Hydrogen in a lens-shaped cavity and an electric field

Hard paraboloids keep an electron to r + z < 2 and r − z < 3, with H = −½∇² − 1/r + z, in atomic units. Enclose E, the lowest level with L_z = 1, in the 3D continuum.

Bounds are rounded outwards (lower ones down, upper ones up), as are the least and greatest ratios before they are added. Gaps come from the printed numbers.

The cavity runs from z = −1.5 to 1, so the free atom gives E ≥ −0.125 − 1.5.

With ξ = r + z, η = r − z and ψ = (x + iy) f(ξ)g(η), r(H − ε)ψ/ψ = α(ξ) + β(η) − 1, where
  αf = −ξf″ − 2f′ + (0.25ξ² − ½εξ)f,
  βg = −ηg″ − 2g′ + (−0.25η² − ½εη)g.
For positive f and g that vanish at the wall, min α + min β ≥ 1 proves E ≥ ε, and max α + max β ≤ 1 proves E ≤ ε, since (H − ε)ψ/ψ then has one sign (Barta). Put ξ = 2t in f and η = 3t in g, with derivatives in t from now on. When a quotient's numerator and denominator are expanded in t^j(1 − t)^(n − j), it is a weighted mean of the ratios of their coefficients.

At ε = 1.88:
  αf = −½t f″ − f′ − (1.88t − t²)f, and a finite α needs f″(1) = −2f′(1),
  f = (1 − t)(24 − 8t − 9t² + 6t³ − t⁴) = 24 − 32t − t² + 15t³ − 7t⁴ + t⁵,
  α = (32 − 10.12t − 15.96t² + 23.92t³ − 20.28t⁴ + 7.88t⁵ − t⁶)/(24 − 8t − 9t² + 6t³ − t⁴),
  with ratios 32/24 ≈ 1.33333, 181.88/136 ≈ 1.33735, 413.44/311 ≈ 1.32939, 498.88/370 ≈ 1.34832, 334.52/243 ≈ 1.37663, 116.64/84 ≈ 1.38857, 16.44/12 ≈ 1.37000.
  βg = −(1/3)t g″ − (2/3)g′ − (2.82t + 2.25t²)g, and a finite β needs g″(1) = −2g′(1),
  g = (1 − t)(7 + 10t − 4t³ − 7t⁴ + 4t⁵) = 7 + 3t − 10t² − 4t³ − 3t⁴ + 11t⁵ − 4t⁶,
  β = (−2 − 1.74t − 9.95t² + 31.5t³ − 44.72t⁴ + 28.74t⁵ + 4.47t⁶ − 9t⁷)/(7 + 10t − 4t³ − 7t⁴ + 4t⁵),
  with ratios −2/7 ≈ −0.28571, −15.74/59 ≈ −0.26678, −62.39/207 ≈ −0.30140, −114.35/391 ≈ −0.29246, −123.02/422 ≈ −0.29152, −84.02/256 ≈ −0.32820, −20.4/80 ≈ −0.25500, −2.7/10 ≈ −0.27000.
Since 1.3293 − 0.3283 > 1, E ≥ 1.88.

At ε = 2.1:
  αf = −½t f″ − f′ − (2.1t − t²)f,
  f = (1 − t)(4 − t − 2t² + t³) = 4 − 5t − t² + 3t³ − t⁴,
  α = (5 − 0.4t − 3.9t² + 3.2t³ − 4.1t⁴ + t⁵)/(4 − t − 2t² + t³),
  with ratios 5/4 ≈ 1.250, 24.6/19 ≈ 1.295, 44.5/34 ≈ 1.309, 39.1/29 ≈ 1.348, 14/12 ≈ 1.167, 0.8/2 ≈ 0.400.
  βg = −(1/3)t g″ − (2/3)g′ − (3.15t + 2.25t²)g,
  g = (1 − t)(5 + 8t + 3t² − 7t³ − 4t⁴ + 3t⁵) = 5 + 3t − 5t² − 10t³ + 3t⁴ + 7t⁵ − 3t⁶,
  β = (−2 − 7.75t + 11.55t² + 0.55t³ − 26.7t⁴ + 28.35t⁵ − 0.45t⁶ − 6.75t⁷)/(5 + 8t + 3t² − 7t³ − 4t⁴ + 3t⁵),
  with ratios −2/5 ≈ −0.400, −21.75/43 ≈ −0.506, −76.95/156 ≈ −0.493, −127.95/303 ≈ −0.422, −134/333 ≈ −0.402, −91.2/204 ≈ −0.447, −24.4/64 ≈ −0.381, −3.2/8 ≈ −0.400.
Since 1.35 − 0.38 < 1, E ≤ 2.1.

Polynomials fitted to flatten α and β do better, and are checked exactly. Numerical solutions guide the fits and each ε. The ranges are taken at ε ≈ E, and gaps are relative to the rise 2.06 above the free level. Degree 2 gave no enclosure.
degree | range of α | range of β | lower | upper | relative gap | seconds
3 | 0.42 | 0.60 | 1.3 | 2.7 | 0.68 | 0.2
4 | 0.079 | 0.43 | 1.68 | 2.24 | 0.27 | 0.2
6 | 0.0013 | 0.0061 | 1.9276 | 1.9351 | 0.0036 | 0.1
8 | 7.0e-6 | 2.3e-4 | 1.93126 | 1.93151 | 1.2e-4 | 0.2
11 | 4.1e-9 | 1.3e-7 | 1.93138864 | 1.93138878 | 6.8e-8 | 0.2
15 | 6.3e-14 | 5.9e-11 | 1.931388710555 | 1.931388710617 | 3.0e-11 | 0.3
α and β approach the separation constants 1.326 and −0.326 (uncertified).

Varying the coefficient of z:
coefficient of z | lower | upper
−1 | 2.52529 | 2.52530
0 | 2.26095 | 2.26096
1 | 1.93138 | 1.93139
2 | 1.53965 | 1.53966
E is concave in that coefficient, so at 1 the chords give −0.392 ≤ ⟨z⟩ ≤ −0.329.